Two-electron density-matrix bounds for Se₂⁻ at 4.6 Å, (13e, 8o)

The bond is stretched from 2.28 to 4.6 Å. H is the Coulomb Hamiltonian of 13 electrons in the 8 natural orbitals of a ²B₁g CASSCF/cc-pVDZ solution, with 28 inner orbitals (7 ag, 1 b₁g, 3 b₂g, 3 b₃g, 1 au, 7 b₁u, 3 b₂u, 3 b₃u) kept full. This finite model is defined by its integrals in double precision, and its lower bounds say nothing about the continuum.

Orbitals (D2h labels; main atomic weights):
1 (ag): mainly s (σ); Se 4s 94%
2 (b₁u): mainly s (σ); Se 4s 98%
3 (ag): σ; Se 4p 100%
4 (b₂u), 5 (b₃u): π; Se 4p 100%
6 (b₂g), 7 (b₃g): π*; Se 4p 100%
8 (b₁u): σ*; Se 4p 100%

The determinant Φ with occupations |22122220⟩ and unpaired spins up lies at −4799.5334 hartree. E is H's lowest doublet eigenvalue, in millihartree (mEh) from there, and −E will be called the correlation energy. How closely does each positivity condition bound E, and what does it forbid?

Energy bounds are rounded outwards (lower ones down, upper ones up). The gaps and percentages that follow come from the printed numbers.

⟨H⟩ is linear in the one- and two-electron density matrices (the moments), so its minimum under conditions that every state obeys is a lower bound, here certified in interval arithmetic. The minimizing moments are called the optimum. With annihilators a, occupations n = a†a and their total N, ⟨B†B⟩ ≥ 0 for any linear combination B of monomials aa (D), a†a† (Q) or a†a (G). For aaa (T1) or a†aa (T2), the three-electron terms cancel in ⟨B†B + BB†⟩ ≥ 0. With S_z = S = 1/2, the sum rules are ⟨X(N↑ − 7)⟩ = ⟨X(N↓ − 6)⟩ = ⟨XS₊⟩ = 0 for X = 1 or a†a. They fix 21 ↑↑, 42 ↑↓ and 15 ↓↓ electron pairs, and 0, 2 and 1 hole pairs. The 480 distinct moments fill blocks of these sizes.
operators | Ag | B₁g | B₂g | B₃g | Au | B₁u | B₂u | B₃u
D, Q, ΔS_z = 0 | 12 | 4 | 8 | 8 | 4 | 12 | 8 | 8
D, Q, ΔS_z = ±1 | 2 | 2 | 4 | 4 | 2 | 6 | 4 | 4
G, ΔS_z = 0 | 24 | 8 | 16 | 16 | 8 | 24 | 16 | 16
G, ΔS_z = ±1 | 12 | 4 | 8 | 8 | 4 | 12 | 8 | 8
T1, ΔS_z = ±1/2 | 32 | 24 | 28 | 28 | 24 | 32 | 28 | 28
T1, ΔS_z = ±3/2 | 6 | 8 | 7 | 7 | 8 | 6 | 7 | 7
T2, ΔS_z = ±1/2 | 112 | 72 | 92 | 92 | 72 | 112 | 92 | 92
T2, ΔS_z = ±3/2 | 32 | 24 | 28 | 28 | 24 | 32 | 28 | 28

Full CI (16 ²B₁g functions) gives a state Ψ with the leading weights |22212121⟩ 0.434, |22221211⟩ 0.434, |22122112⟩ 0.089, |22111222⟩ 0.043 and occupations 2.000, 2.000, 1.867, 1.523, 1.523, 1.477, 1.477, 1.133. By symmetry Φ has no weight in it, so the correlation energy here includes a change of configuration. Another doublet lies only about 0.25 mEh higher, so an optimum may resemble a mixture of states more than Ψ. Ψ proves E ≤ −64.9 and is numerically exact, so a lower bound's gap to that is its own slack.

In the ladder, Pauli caps each spin orbital at one electron. An eigenvalue is the least value of a condition's mean square over B with coefficients of norm 1, and the last column has those below −10⁻⁵ of the next two conditions, at each optimum.
conditions | E ≥ | gap | gap over −E | seconds | eigenvalues
D | −16656 | 16591.1 | 25564% | 0.1 | Q −5.5, G −36
D+Pauli | −9854 | 9789.1 | 15083% | 0.09 | Q −1.0, G −10
DQ | −285 | 220.1 | 339% | 0.1 | G −0.26, T1 −0.10
DG | −222.2 | 157.3 | 242% | 0.2 | Q −0.27
DQG | −114.0 | 49.1 | 76% | 0.2 | T1 −0.043, T2 −0.084
DQG+T1 | −113.9 | 49.0 | 76% | 0.6 | T2 −0.090
DQG+T2 | −113.7 | 48.8 | 75% | 3.1 | –
DQG+T1+T2 | −113.7 | 48.8 | 75% | 3.1 | –

D alone lets orbital 1 [mainly s (σ)] hold 6.46 electrons, and Pauli closes 41% of the D gap.

The D+Pauli optimum violates Q, for example on orbitals 4, 5 [π]. For B = a†₄↑a†₅↑, B†B = (1−n₄↑)(1−n₅↑) = 1 − n₄↑ − n₅↑ + n₄↑n₅↑ has the rounded mean 0.000 in Ψ, but −1.000 in that optimum. In all, Q closes 98% of the D+Pauli gap. Imposing this inequality alone gains next to nothing. All of Q on these 2 orbitals gives E ≥ −9840, or 0.1% of the gain from Q.

The DQ optimum violates G, for example on orbitals 3 [σ], 4 [π], 7 [π*] and 8 [σ*]. Take B₁ = a†₄↑a₃↓ and B₂ = a†₇↑a₈↓.
rounded mean of | Ψ | DQ
B₁†B₁ = n₃↓(1−n₄↑) = n₃↓ − n₃↓n₄↑ | 0.233 | 0.112
B₂†B₂ = (1−n₇↑)n₈↓ = n₈↓ − n₇↑n₈↓ | 0.015 | 0.101
B₁†B₂ = a†₃↓a₄↑a†₇↑a₈↓ = a†₃↓a†₇↑a₈↓a₄↑ | 0.059 | 0.181
In the last column the cross term's size exceeds the Cauchy–Schwarz limit √(0.112×0.101) = 0.106. For B = B₁ − B₂, ⟨B†B⟩ = 0.112 + 0.101 − 2×0.181 = −0.149, against 0.130 in Ψ. In all, G closes 78% of the DQ gap. Imposing this 2×2 block alone gains next to nothing. All of G on these 4 orbitals gains next to nothing.

The DG optimum violates Q, for example on orbitals 4 [π] and 7 [π*]. For B = a†₄↓a†₇↑, B†B = (1−n₄↓)(1−n₇↑) = 1 − n₄↓ − n₇↑ + n₄↓n₇↑ has the rounded mean 0.000 in Ψ, but −0.120 in that optimum. In all, Q closes 69% of the DG gap. Imposing this inequality alone gains next to nothing. All of Q on these 2 orbitals gives E ≥ −206.7, or 14% of the gain from Q.

T1 adds next to nothing to DQG.

The DQG optimum violates T2, for example on orbitals 3 [σ], 7 [π*] and 8 [σ*]. For B = a†₇↑a₈↓a₃↓ (braces are anticommutators), {B†, B} = n₃↓(1−n₇↑)n₈↓ + (1−n₃↓)n₇↑(1−n₈↓) = n₇↑ − n₃↓n₇↑ + n₃↓n₈↓ − n₇↑n₈↓ has the rounded mean 0.000 in Ψ, but −0.020 in that optimum. In all, T2 closes 0.6% of the DQG gap. Imposing this inequality alone gains next to nothing. All of T2 on these 3 orbitals gains next to nothing.

The DQG+T1 optimum violates T2, for example on orbitals 3 [σ], 4, 5 [π], 6, 7 [π*] and 8 [σ*]. Take B₁ = a†₄↑a₅↓a₃↓, B₂ = a†₇↑a₆↓a₃↓ and B₃ = a†₄↑a₈↓a₆↓.
rounded mean of | Ψ | DQG+T1
{B₁†, B₁} = n₃↓(1−n₄↑)n₅↓ + (1−n₃↓)n₄↑(1−n₅↓) = n₄↑ − n₃↓n₄↑ + n₃↓n₅↓ − n₄↑n₅↓ | 0.233 | 0.200
{B₂†, B₂} = n₃↓n₆↓(1−n₇↑) + (1−n₃↓)(1−n₆↓)n₇↑ | 0.199 | 0.098
{B₃†, B₃} = (1−n₄↑)n₆↓n₈↓ + n₄↑(1−n₆↓)(1−n₈↓) | 0.007 | 0.076
{B₁†, B₂} = [n₃↓ + (1−n₃↓)]a†₅↓a†₇↑a₆↓a₄↑ = a†₅↓a†₇↑a₆↓a₄↑ | 0.215 | 0.095
{B₁†, B₃} = [(1−n₄↑) + n₄↑]a†₃↓a†₅↓a₈↓a₆↓ = a†₃↓a†₅↓a₈↓a₆↓ | −0.041 | 0.134
{B₂†, B₃} = −[n₆↓ + (1−n₆↓)]a†₃↓a†₄↑a₈↓a₇↑ = −a†₃↓a†₄↑a₈↓a₇↑ | −0.038 | −0.014
For B = B₁ − B₂ − B₃, the last column gives ⟨B†B + BB†⟩ = 0.200 + 0.098 + 0.076 − 2×0.095 − 2×0.134 − 2×0.014 = −0.112, against 0.015 in Ψ. In all, T2 closes 0.4% of the DQG+T1 gap. Imposing this 3×3 block alone gains next to nothing. All of T2 on these 6 orbitals gives E ≥ −113.7, or 100% of the gain from T2.

The optima's moments, here and above, are uncertified. In this selection, n with no arrow counts both spins, and S is an orbital's spin.
rounded mean of | Ψ | DQG+T1+T2 | DQG+T1 | DQG | DQ
n₁ | 2.000 | 2.000 | 2.000 | 2.000 | 2.000
n₂ | 2.000 | 2.000 | 2.000 | 2.000 | 1.999
n₃ | 1.867 | 1.332 | 1.347 | 1.354 | 1.371
n₄ | 1.523 | 1.631 | 1.640 | 1.638 | 1.575
n₅ | 1.523 | 1.631 | 1.640 | 1.638 | 1.576
n₆ | 1.477 | 1.613 | 1.603 | 1.603 | 1.573
n₇ | 1.477 | 1.613 | 1.603 | 1.603 | 1.572
n₈ | 1.133 | 1.181 | 1.168 | 1.163 | 1.333
S₄·S₆ | −0.323 | −0.115 | −0.142 | −0.147 | −0.097
S₃·S₆ | −0.045 | −0.068 | −0.041 | −0.033 | −0.226

So −113.7 ≤ E ≤ −64.9.